A sum of squares for two coupled anharmonic coordinates

(a) A particle in two dimensions has H = −∇² + V with V = x⁴/4 + y⁴/2 + xy + 4y² (ħ²/2m = 1). E₀ is its lowest energy. Enclose E₀ between a sum of squares and a Gaussian.
(b) As in (a), with V = x⁴/4 + 2y⁴ + xy + 4y².
(c) As in (a), with V = x⁴/4 + 9y⁴ + xy + 4y².

Bounds are rounded outwards (lower ones down, upper ones up). Gaps and percentages come from the rounded numbers as printed.

(a) For any real vector field W, H = ΣAᵢ†Aᵢ + U with Aᵢ = ∂ᵢ + Wᵢ and U = V + div W − |W|². So E₀ ≥ min U.

W = (2x/3, 2y/3) has div W = 4/3 and |W|² = 4x²/9 + 4y²/9, so
  U = x⁴/4 + y⁴/2 − 4x²/9 + xy + 32y²/9 + 4/3
    = (1/4)(x² − y² − 11/9)² + (1/4)(y² − 1/9)² + x²y²/2 + (1/6)(x + 3y)² + 3y²/2 + 155/162
and E₀ ≥ 155/162 > 0.956.

W = (x/2, 7y/4) has div W = 9/4 and |W|² = x²/4 + 49y²/16, so
  U = x⁴/4 + y⁴/2 − x²/4 + xy + 15y²/16 + 9/4
    = (1/4)(x² − 1)² + (1/2)(y² − 1/16)² + (1/4)(x + 2y)² + 1023/512
and E₀ ≥ 1023/512 > 1.998.

W = (13x/20 + 7y/40, 7x/40 + 41y/20) has div W = 27/10 and |W|² = 29x²/64 + 189xy/200 + 6773y²/1600, so
  U = x⁴/4 + y⁴/2 − 29x²/64 + 11xy/200 − 373y²/1600 + 27/10
    = (1/4)(x² − y²/10 − 757/800)² + (199/400)(y² − 4487/15920)² + (1/20)(xy + 11/20)² + x²/50 + 12047/4975
and E₀ ≥ 12047/4975 > 2.421.

Upper bound. Let ψ² be Gaussian with covariance C = [[α, κ], [κ, β]] and mean 0, so that its kinetic energy is tr C⁻¹/4. Here ⟨V⟩ = 3α²/4 + 3β²/2 + κ + 4β. With α = 1/2, β = 1/4 and κ = −1/20, E₀ ≤ (25/49 + 50/49) + (3/16 + 3/32 − 1/20 + 1) = 21653/7840 < 2.762.

So 2.421 ≤ E₀ ≤ 2.762, a gap of 12% of the zero-point energy (2.74). Numerically (uncertified) E₀ ≈ 2.7311. On the same scale the lower bounds 0.956, 1.998 and 2.421 miss it by 65%, 27% and 11%, and the upper by 1.1%.

(b) W = (2x/3, 2y/3) has div W = 4/3 and |W|² = 4x²/9 + 4y²/9, so
  U = x⁴/4 + 2y⁴ − 4x²/9 + xy + 32y²/9 + 4/3
    = (1/4)(x² − 4y²/5 − 58/45)² + (46/25)(y² − 1/23)² + 2x²y²/5 + (1/5)(x + 5y/2)² + 39y²/20 + 8519/9315
and E₀ ≥ 8519/9315 > 0.91.

W = (x/2, 2y) has div W = 5/2 and |W|² = x²/4 + 4y², so
  U = x⁴/4 + 2y⁴ − x²/4 + xy + 5/2
    = (1/4)(x² − 2y² − 1/2)² + (y² − 1/4)² + (xy + 1/2)² + 17/8
and E₀ ≥ 17/8 > 2.12.

W = (2x/3 + y/6, x/6 + 13y/6) has div W = 17/6 and |W|² = 17x²/36 + 17xy/18 + 85y²/18, so
  U = x⁴/4 + 2y⁴ − 17x²/36 + xy/18 − 13y²/18 + 17/6
    = (1/4)(x² − y²/3 − 17/18)² + (71/36)(y² − 95/426)² + (1/6)(xy + 1/6)² + 4273/1704
and E₀ ≥ 4273/1704 > 2.50.

Upper bound. Here ⟨V⟩ = 3α²/4 + 6β² + κ + 4β. With α = 3/5, β = 1/5 and κ = 0, E₀ ≤ (5/12 + 5/4) + (27/100 + 6/25 + 4/5) = 893/300 < 2.98.

So 2.50 ≤ E₀ ≤ 2.98, a gap of 16% of the zero-point energy (2.94). Numerically (uncertified) E₀ ≈ 2.935. On the same scale the lower bounds 0.91, 2.12 and 2.50 miss it by 69%, 28% and 15%, and the upper by 1.5%.

(c) W = (x/2, y/2) has div W = 1 and |W|² = x²/4 + y²/4, so
  U = x⁴/4 + 9y⁴ − x²/4 + xy + 15y²/4 + 1
    = (1/4)(x² − 2y² − 1/2)² + 8(y² + 1/64)² + (xy + 1/2)² + 3y² + 351/512
and E₀ ≥ 351/512 > 0.685.

W = (x/2, 5y/2) has div W = 3 and |W|² = x²/4 + 25y²/4, so
  U = x⁴/4 + 9y⁴ − x²/4 + xy − 9y²/4 + 3
    = (1/4)(x² − 2y² − 1/2)² + 8(y² − 11/64)² + (xy + 1/2)² + 1255/512
and E₀ ≥ 1255/512 > 2.451.

W = (2x/3 + y/6, x/6 + 8y/3) has div W = 10/3 and |W|² = 17x²/36 + 10xy/9 + 257y²/36, so
  U = x⁴/4 + 9y⁴ − 17x²/36 − xy/9 − 113y²/36 + 10/3
    = (1/4)(x² − y²/3 − 17/18)² + (323/36)(y² − 11/57)² + (1/6)(xy − 1/3)² + y²/6 + 2515/912
and E₀ ≥ 2515/912 > 2.757.

Upper bound. Here ⟨V⟩ = 3α²/4 + 27β² + κ + 4β. With α = 3/5, β = 3/20 and κ = −1/50, E₀ ≤ (375/896 + 375/224) + (27/100 + 243/400 − 1/50 + 3/5) = 79523/22400 < 3.551.

So 2.757 ≤ E₀ ≤ 3.551, a gap of 23% of the zero-point energy (3.51). Numerically (uncertified) E₀ ≈ 3.5057. On the same scale the lower bounds 0.685, 2.451 and 2.757 miss it by 80%, 30% and 21%, and the upper by 1.3%.